Ground-state energy of soft matter in 3 dimensions with the harmonic contact repulsion max(0, 1 − r/2)²

Identical classical particles lie in 3 dimensions at mean density 1, with the pair energy v(r) = max(0, 1 − r/2)². They may coincide. Bound e₀, the infimum of the energy per particle e over all periodic configurations, with any cell and any number of particles in it.

Bounds are rounded outwards (lower ones down, upper ones up). Unless stated otherwise, gaps come from the printed bounds, and shares of the gap are rounded so that they add up.

Poisson summation gives, for any smooth and rapidly falling radial h,
e = [ĥ(0) − h(0)]/2 + ½ Σ n (v − h)(r) + ½ Σ m ĥ(k),
where n is the mean number of partners at distance r, m ≥ 0 is the Bragg intensity at |k| > 0 (1 for each reciprocal vector of a lattice), and transforms use exp(−2πik·x). The first term is Cohn and Kumar's bound if h ≤ v and ĥ ≥ 0. Numerically v̂(0) = 3.351, and v̂ stays above −10⁻⁵ up to k = 4.

The best trial crystal from a wider scan, and four of its rivals, with each pair on a site costing v(0) = 1. Both v and e use the unrounded r, and e covers all shells, with the tail bounded.
crystal | per site | first three r (n) on other sites | v(r) | e, at most
body-centred tetragonal (c/a = 3) | 1 | 0.874 (4), 1.235 (4), 1.449 (8) | 0.317, 0.146, 0.0760 | 1.2833
fcc | 1 | 1.122 (12), 1.587 (6), 1.944 (24) | 0.193, 0.0426, 0.000779 | 1.2922
A15 | 1 | 1 (1.5), 1.118 (6), 1.225 (6) | 0.250, 0.194, 0.150 | 1.2939
simple cubic | 2 | 1.26 (12), 1.782 (24), 2.182 (16) | 0.137, 0.0119, 0 | 1.465
diamond | 2 | 1.091 (8), 1.782 (24), 2.089 (24) | 0.207, 0.0119, 0 | 1.469

A certificate of degree 3. With x = 0.5πr² and y = πk²/0.5, the transform takes x, x², x³ times e⁻ˣ to 1.5 − y, 3.75 − 5y + y², 13.125 − 26.25y + 10.5y² − y³ times 0.5^(−3/2) e⁻ʸ. So
h = (0.728 + 0.0324x + 0.238x² − 0.0433x³) e⁻ˣ has
ĥ = 0.5^(−3/2) (1.1007875 − 0.085775y − 0.21665y² + 0.0433y³) e⁻ʸ.
Interval arithmetic proves h ≤ v and ĥ ≥ 0. It's nearly tight at r = 1.06 (v = 0.2209, h = 0.2206), r = 1.93 (v = 0.001225, h = 0.001128) and k = 0.75 (ĥ = 0.00025). With ĥ(0) = 3.1135 it gives e₀ ≥ 1.192.

Higher degrees, verified in the same way, with the best of five widths. Gaps are relative to the correlation energy, 0.3922, by which the upper bound undercuts the 1.6755 of uncorrelated particles. The shells (uncertified) are the first with a weight over 0.001 in the relaxed optimum, the cheapest n, m ≥ 0 that obey Poisson's formula to that degree. No configuration need have them.
degree | x/πr² | r (n) | k (m) | lower bound | gap | seconds (for that width)
3 | 0.5 | 1.063 (10.6), 1.928 (48.2) | 0.75 (1.37) | 1.1968 | 22% | 0.04
7 | 0.5 | 1.103 (11.8), 1.875 (34.5), 2.663 (73.2) | 0.733 (0.53), 1.205 (15.3) | 1.2542 | 7.4% | 0.04
15 | 1 | 1.057 (9.43), 1.478 (5.05), 1.894 (30.9) | 0.735 (0.81), 1.209 (13.7) | 1.2651 | 4.6% | 0.09
27 | 1 | 1.059 (9.53), 1.48 (4.93), 1.893 (30.7) | 0.735 (0.79), 1.208 (13.8) | 1.2655 | 4.5% | 0.1
41 | 1.5 | 1.059 (9.53), 1.48 (4.93), 1.893 (30.7) | 0.735 (0.79), 1.208 (13.8) | 1.2655 | 4.5% | 0.3
So 1.2655 ≤ e₀ ≤ 1.2833.

The gap, from unrounded values, shell by shell in the best trial state:
shell | n or m | share of gap
r = 0.874 | 4 | 28.6%
r = 1.235 | 4 | 3.1%
r = 1.449 | 8 | 0.2%
k = 0.763 | 2 | 8.3%
k = 1.207 | 8 | under 0.1%
k = 1.526 | 2 | 13.3%
Farther shells supply 46.5%.

The last h also proves e₀ ≥ 1.6276ρ − 0.3621 at every density ρ.